Ground-space overlaps and the gap of a 5-state chain with a matrix-product ground state

On an infinite chain with the states |0⟩, |1⟩, |2⟩, |3⟩, |4⟩, Ω has amplitudes ⋯A(s₁)A(s₂)⋯, where
A(0) = [[1,0,0], [0,−1,0], [0,0,2]]
A(1) = [[0,0,2], [1,0,0], [0,2,0]]
A(2) = [[0,0,1], [1,0,0], [0,−2,0]]
A(3) = [[1,0,0], [0,2,0], [0,0,1]]
A(4) = [[0,2,0], [0,0,1], [1,0,0]]
In H = Σhᵢ, each h projects 2 adjacent sites on the kernel of their density matrix in Ω. Bound the bulk gap Δ.

All bounds are rounded outwards (lower ones down, upper ones up). Percentages come from the printed bounds.

The entries of A(s₁)A(s₂) give the 2-site states that occur in Ω:
(1,1): |00⟩ + |03⟩ + 2|14⟩ + |24⟩ + |30⟩ + |33⟩ + 2|41⟩ + 2|42⟩
(1,2): 2|04⟩ + 4|11⟩ − 4|12⟩ + 2|21⟩ − 2|22⟩ + 2|34⟩ − 2|40⟩ + 4|43⟩
(1,3): 2|01⟩ + |02⟩ + 4|10⟩ + 2|13⟩ + 2|20⟩ + |23⟩ + 2|31⟩ + |32⟩ + 2|44⟩
(2,1): −|01⟩ − |02⟩ + |10⟩ + |13⟩ + |20⟩ + |23⟩ + 2|31⟩ + 2|32⟩ + |44⟩
(2,2): |00⟩ − 2|03⟩ + 2|14⟩ + 2|24⟩ − 2|30⟩ + 4|33⟩ + 2|41⟩ − 2|42⟩
(2,3): −|04⟩ + 2|11⟩ + |12⟩ + 2|21⟩ + |22⟩ + 2|34⟩ + 2|40⟩ + |43⟩
(3,1): 2|04⟩ + 2|11⟩ + 2|12⟩ − 2|21⟩ − 2|22⟩ + |34⟩ + |40⟩ + |43⟩
(3,2): 4|01⟩ − 4|02⟩ − 2|10⟩ + 4|13⟩ + 2|20⟩ − 4|23⟩ + 2|31⟩ − 2|32⟩ + 2|44⟩
(3,3): 4|00⟩ + 2|03⟩ + 2|14⟩ − 2|24⟩ + 2|30⟩ + |33⟩ + 2|41⟩ + |42⟩
They span 9 of 25 dimensions. Products of length 2 span all 3×3 matrices and 3 sites have exactly 9 zero-energy states. So on any longer stretch those differ only by their end indices, and Ω is the infinite chain's only one.

Lower bounds. Let εₘ be the least nonzero level of m consecutive terms with open ends. Terms more than 1 apart commute, so their products are ≥ 0, and ‖h‖ ≤ 1. Squaring the block and adding its translates, as Knabe did, then gives Δ ≥ (mεₘ − 1)/(m − 1), which no length below makes positive. A semidefinite program also finds a γ for which H² − γH splits into positive m-term pieces and positive distant products, so Δ ≥ γ.
m | largest matrix | εₘ ≥ | unknowns in the program | γ | seconds
2 | 42 | 0.0642 | 51 | fails (≈ −0.55) | 0.06
3 | 209 | 0.0691 | 2301 | 0.0351 | 5

The transfer map E(X) = ΣA(s)XA(s)ᵀ is [[2,4,5], [2,5,1], [1,8,5]] on X₁₁,X₂₂,X₃₃ and [[1,2,3], [0,0,1], [2,2,3]] on X₁₂,X₂₃,X₃₁ (likewise transposed). From (x³ − 4x² − 5x − 2)²(x³ − 12x² + 24x − 53) = 0 its top eigenvalue is λ = 10.15, with left eigenvector L = diag(1, 3.272, 1.606) and right R = diag(1, 0.6101, 1.142). The next in modulus is 5.07, so the correlation length is 1.44.

Inner products of n-site ground states are entries of Eⁿ, here block by block:
E²: [[17,68,39], [15,41,20], [23,84,38]]; [[7,8,14], [2,2,3], [8,10,17]]
E³: [[209,720,348], [132,425,216], [252,816,389]]; [[35,42,71], [8,10,17], [42,50,85]]
They fix δ = ‖G_XY G_YZ − G_XYZ‖, where G projects on the zero-energy states of adjacent stretches X, Y, Z. Following Fannes, Nachtergaele and Werner, cover the chain by blocks XY of m terms, s = |X| = |Z| sites apart. Each is at least εₘ(1 − G), and those projectors add up to an operator with gap at least 1 − 2δ. Averaging over the s placements gives Δ ≥ (s/m)εₘ(1 − 2δ):
2+1+2 sites: δ ≤ 0.749, no bound
2+2+2 sites: δ ≤ 0.351, Δ ≥ (2/3)·0.0691·0.298 ≥ 0.0137
Nachtergaele's martingale method instead sorts an excitation by the leftmost site Z at which it leaves the ground space. If YZ has n sites and m terms, X is infinite and δ√n < 1, then Δ ≥ εₘ(1 − δ√n)²/m:
∞+2+1 sites: δ ≤ 0.343, δ√3 ≤ 0.595, Δ ≥ 0.0642·0.405²/2 ≥ 0.00526
∞+3+1 sites: δ ≤ 0.171, δ√4 ≤ 0.342, Δ ≥ 0.0691·0.658²/3 ≥ 0.00997

One site has density matrix [[0.21076,0,0,0.01379,0], [0,0.23985,0.03337,0,0], [0,0.03337,0.16998,0,0], [0.01379,0,0,0.22067,0], [0,0,0,0,0.15874]]. A single mode Σₓe^(ikx)(Oₓ − ⟨O⟩)Ω is orthogonal to Ω, so Δ is at most its energy f/S, where f and S are the Fourier sums over all x of ⟨O₀†HOₓ⟩ and of the connected Cₓ = ⟨O₀†Oₓ⟩. Cₓ and S come from unrounded values. The 9 best distinct bounds from the |s⟩⟨t|, with k the best multiple of π/2 or π/3 for each O:
O | ⟨O⟩ | C₀, C₁, C₂ | f | k | S | Δ ≤
|0⟩⟨1| | 0 | 0.240, −0.00397, 0.00312 | 0.27357 − 0.059420 cos k | 0 | 0.24093 | 0.889
|0⟩⟨3| | 0.0138 | 0.220, 0.0326, 0.00554 | 0.292 + 0.00647 cos k | 0 | 0.295 | 1.02
|0⟩⟨4| | 0 | 0.159, −0.0135, 0.00513 | 0.1903 − 0.04527 cos k | 0 | 0.1518 | 0.956
|1⟩⟨0| | 0 | 0.211, −0.00397, 0.00312 | 0.23376 − 0.057984 cos k | 0 | 0.21183 | 0.830
|1⟩⟨3| | 0 | 0.221, 0.0381, 0.0234 | 0.2696 + 0.01405 cos k | 0 | 0.3881 | 0.731
|1⟩⟨4| | 0 | 0.159, 0.0388, 0.0183 | 0.1813 + 0.004122 cos k | 0 | 0.3097 | 0.599
|2⟩⟨3| | 0 | 0.221, 0.0312, −0.00121 | 0.254 + 0.0324 cos k | 0 | 0.282 | 1.02
|3⟩⟨1| | 0 | 0.240, 0.0381, 0.0234 | 0.3465 + 0.02498 cos k | 0 | 0.4073 | 0.913
|4⟩⟨1| | 0 | 0.240, 0.0388, 0.0183 | 0.324 − 0.00583 cos k | 0 | 0.391 | 0.814
Optimizing a plane wave of one tensor that replaces the A's on 1, 2, 3 sites (36, 180, 900 parameters, 4 s) gives Δ ≤ 0.0818, 0.0711, 0.0696 at k = 0.

So 0.0351 ≤ Δ ≤ 0.0696, a width of 50% of the upper bound. Overlapping blocks reach 20% of the upper bound, and the martingale method 14%.